Certified correlations of a spin-(½, 1, ½) Heisenberg strip with three sites, two triangles and one pendant spin per cell

Each cell n ∈ ℤ has spins aₙ, bₙ and cₙ of lengths ½, 1 and ½ (ħ = 1), and

H = Σₙ [aₙ·bₙ + aₙ·cₙ + cₙ·aₙ₊₁ + aₙ·aₙ₊₁ + cₙ·cₙ₊₁].

Bound the mean of O = aₙ·bₙ, averaged over n, in every ground state, and then other correlations.

Bounds, including those on probabilities, are rounded outwards (lower ones down, upper ones up). Widths and probabilities come from the printed bounds.

The spectrum of O runs from −1 to 0.5. A matrix-product state of bond dimension χ = 48 has energy at most U = −1.6294 per cell. A ground state of H is a trial state for H + tΣₙO, so if that operator's energy is at least L(t), then t⟨O⟩ ≥ L(t) − U.

For t = −1, that operator is the sum of the translates of

K = a₂·c₂ + 0.5 c₁·a₂ + 0.5 c₂·a₃ + a₂·a₃ + c₁·c₂.

The cluster also holds b₂, which this operator leaves free but the sectors count. The sectors of K begin at −0.809 for total spin 0, −1.5 for 1, −0.809 for 2 and 1 for 3. So ⟨O⟩ ≤ (−1.5 + 1.6294)/(−1) ≤ −0.129.

Averaged over translations, any state's density matrix on the consecutive sites b₁, c₁, a₂, b₂, c₂, a₃, b₃, c₃, a₄ (written b₁…a₄) has equal marginals on its first and last six spins. Minimizing the energy over all such matrices, at round values of t picked with hindsight from the optimization below, gives:

t | L(t) | ⟨O⟩
−1 | −1.071 | ≤ −0.558
−0.5 | −1.281 | ≤ −0.696
−0.2 | −1.5184 | ≤ −0.555
1 | −2.636 | ≥ −1.007
2 | −3.614 | ≥ −0.993
5 | −6.590 | ≥ −0.993

With t optimized for each side, and shown rounded, the interval closes as follows. Each row rests on separate certificates, which are not printed. At infinite t, H drops out, which leaves a bound on O alone, such as an end of its spectrum. Widths are fractions of the operator's spectral range.

best cluster tried of each length, by L(0) | L(0) | best t (lower, upper) | ⟨O⟩ | width | time
c₁…a₃ | −2.00001 | ∞, −0.872 | −1 to −0.138 | 57% | 0.09 s
a₁…c₂ | −2.00001 | ∞, −0.873 | −1 to −0.138 | 57% | 0.1 s
c₁…c₃ | −1.784 | 8.1, −0.6536 | −0.998 to −0.465 | 36% | 0.2 s
c₁…a₄ | −1.716 | 4.4, −0.617 | −0.995 to −0.656 | 23% | 0.4 s
b₁…a₄ | −1.694 | 2.95, −0.523 | −0.991 to −0.697 | 20% | 1 s

Without any U, b₁…a₄ allows −1 to 0.5; with U = −0.99999 (χ = 1), −1 to 0.069; with U = −1.429 (χ = 2), −1 to −0.400; with U = −1.576 (χ = 4), −1 to −0.605; with U = −1.606 (χ = 8), −0.997 to −0.655.

The same method bounds other means. The last two columns, from the density matrix that gives L(0) and from the trial state, are uncertified.

operator | spectral range | proved on b₁…a₄ | width | at L(0) | trial state
aₙ·bₙ | 1.5 | −0.991 to −0.697 | 20% | −0.895 | −0.901
aₙ·cₙ | 1 | −0.306 to 0.174 | 48% | −0.048 | −0.086
cₙ·aₙ₊₁ | 1 | −0.317 to 0.165 | 48% | −0.058 | −0.035
aₙ·aₙ₊₁ | 1 | −0.360 to −0.067 | 29% | −0.224 | −0.197
cₙ·cₙ₊₁ | 1 | −0.501 to −0.326 | 18% | −0.469 | −0.410
bₙ·cₙ | 1.5 | −0.420 to 0.417 | 56% | 0.058 | 0.120
bₙ·aₙ₊₁ | 1.5 | 0.075 to 0.481 | 27% | 0.371 | 0.349
cₙ·bₙ₊₁ | 1.5 | −0.407 to 0.419 | 55% | 0.068 | 0.019
bₙ·bₙ₊₁ | 3 | −1.342 to 0.079 | 47% | −1.112 | −1.015

These averages over n have consequences. The spins aₙ and bₙ are entangled for at least some n, as −0.697 < −0.5, the limit for separable states. The spins cₙ and cₙ₊₁ are entangled for at least some n, as −0.326 < −0.25, and form a singlet with mean probability 57.6 to 75.1%. The signs of ⟨aₙ·cₙ⟩, ⟨cₙ·aₙ₊₁⟩, ⟨bₙ·cₙ⟩, ⟨cₙ·bₙ₊₁⟩ and ⟨bₙ·bₙ₊₁⟩ stay open.